Sum-rule bounds on the polarizability of cyclic H₅⁻

H₅⁻ is a regular 5-gon in the yz plane with a vertex on the z axis. It has H–H = 1.14 Å. Ĥ is the Coulomb Hamiltonian of 6 electrons in 6 orbitals: 1a₁² 2a₁² 1b₂² of Hartree–Fock (RHF) in aug-cc-pVDZ, and the 3 virtual combinations spanning their coupled response to an electric field along x. Its rounded integrals define a finite-basis problem, not the continuum one. Energies are in Eh, with totals counted from E(RHF) = −2.658 Eh. The Fock levels are 1a₁ −0.424, 2a₁ −0.109, 1b₂ −0.109, v₁ 0.451 and v₂ 0.596. Percentages are uncertified weights of vectors in excitations i → a of the RHF determinant (only the largest are listed).

ψ is the lowest of 52 ¹A₁ states (in C₂v). An excited state n, at ω above it, has strength s = |⟨n|X|ψ⟩|², where X sums the electrons' coordinates. Bound α_xx = 2Σs/ω in atomic units, from the sums m_k = Σsωᵏ, which are expectation values in ψ, and a sharp floor under ω. Bounds are rounded outwards. Widths are taken from the printed bounds; other table entries, intermediate steps and diagnostics use unrounded values.

X takes ψ into 43 excited ¹B₁ states, as 36% 2a₁ → v₂, 36% 1b₂ → v₂ and 27% 1a₁ → v₁. The lowest (99% 2a₁ → v₁) has ω ≥ Δ = 0.302. Both ψ and Δ come from an untimed diagonalization, and are then verified. The sums are m₀ = 5.13744, m₁ = 2.74683, m₂ = 1.48043 and m₃ = 0.805336. Putting every ω at Δ gives Unsöld's α_xx ≤ 2m₀/Δ = 10.275/0.302 ≈ 34.1. The mean is a₁ = m₁/m₀ = 0.53467, so by convexity α_xx ≥ 10.275/0.53467 ≈ 19.21. With the variance b₁² = m₂/m₀ − a₁² ≈ 0.00229, the worst case is a 2×2 matrix with elements a₁, b₁ and a* that has one level at Δ. That needs a* = 0.302 + 0.00229/(0.53467 − 0.302) ≈ 0.312, so α_xx ≤ 10.275/(0.53467 − 0.00229/0.3119) ≈ 19.49. From m₃ the true element is a₂ ≈ 0.6360, and 10.275/(0.53467 − 0.00229/0.6360) ≈ 19.347 is a lower bound again. In general the sums through m_2k fix k Lanczos steps, and α_xx = 2m₀/(a₁ − b₁²/(a₂ − b₂²/…)). As the derivatives of 1/ω alternate in sign, this is too low when cut off after a_k (Gauss), and too high when closed by the a* that puts a pole at Δ (Radau):
k | a_k | b_k | a* | α_xx ≥ | ≤ | width/middle
1 | 0.5347 | 0.04790 | 0.3119 | 19.21 | 19.49 | 1.4%
2 | 0.6360 | 0.2054 | 0.4322 | 19.347 | 19.372 | 0.13%
3 | 1.704 | 0.1641 | 0.3232 | 19.3531 | 19.3535 | 0.0021%

The 3 steps take 0.5 ms. At k = 2, Gauss puts the rounded strengths 4.435 at 0.516 and 0.702 at 0.655, and Radau 0.062 at 0.302, 4.925 at 0.530 and 0.150 at 0.770. The uncertified spectrum's main lines are 3.99 at 0.509 (49% 2a₁ → v₂) and 1.15 at 0.622 (99% 1a₁ → v₁). Radau's pole at Δ gives 2.1% of its bound, but that level is dark. The upper side has 77% of the unrounded slack. The oscillator strengths sum to 2m₁ = 5.49, against 6 active electrons.

For comparison, coupled Hartree–Fock with all electrons and all of aug-cc-pVDZ gives α_xx = 19.5 (uncertified). At a frequency ν < 0.302, 2/ω becomes 1/(ω − ν) + 1/(ω + ν). At k = 3, the ν² coefficient of α_xx lies in [69.897, 69.920], and α_xx(ν) in:
ν | k = 1 | k = 2 | k = 3
0.091 | [19.79, 20.15] | [19.943, 19.982] | [19.9502, 19.9508]
0.18 | [21.67, 22.47] | [21.91, 22.04] | [21.9251, 21.9273]
0.27 | [25.7, 30.9] | [26.2, 27.6] | [26.329, 26.356]

Changing H–H from 1.14 Å, with new orbitals:
H–H | Δ | m₀ | a₁ | b₁ | α_xx at k = 1 | at k = 3
1.00 Å | 0.293 | 4.776 | 0.5529 | 0.0719 | [17.27, 17.82] | [17.5276, 17.5283]
1.30 Å | 0.311 | 5.553 | 0.5136 | 0.0284 | [21.62, 21.74] | [21.6806, 21.6808]
1.50 Å | 0.319 | 6.037 | 0.4885 | 0.0124 | [24.716, 24.741] | [24.7299, 24.7301]
1.80 Å | 0.329 | 6.668 | 0.4553 | 0.00309 | [29.2944, 29.2963] | [29.2950, 29.2951]

So α_xx rises at each step from 1.00 Å to 1.80 Å.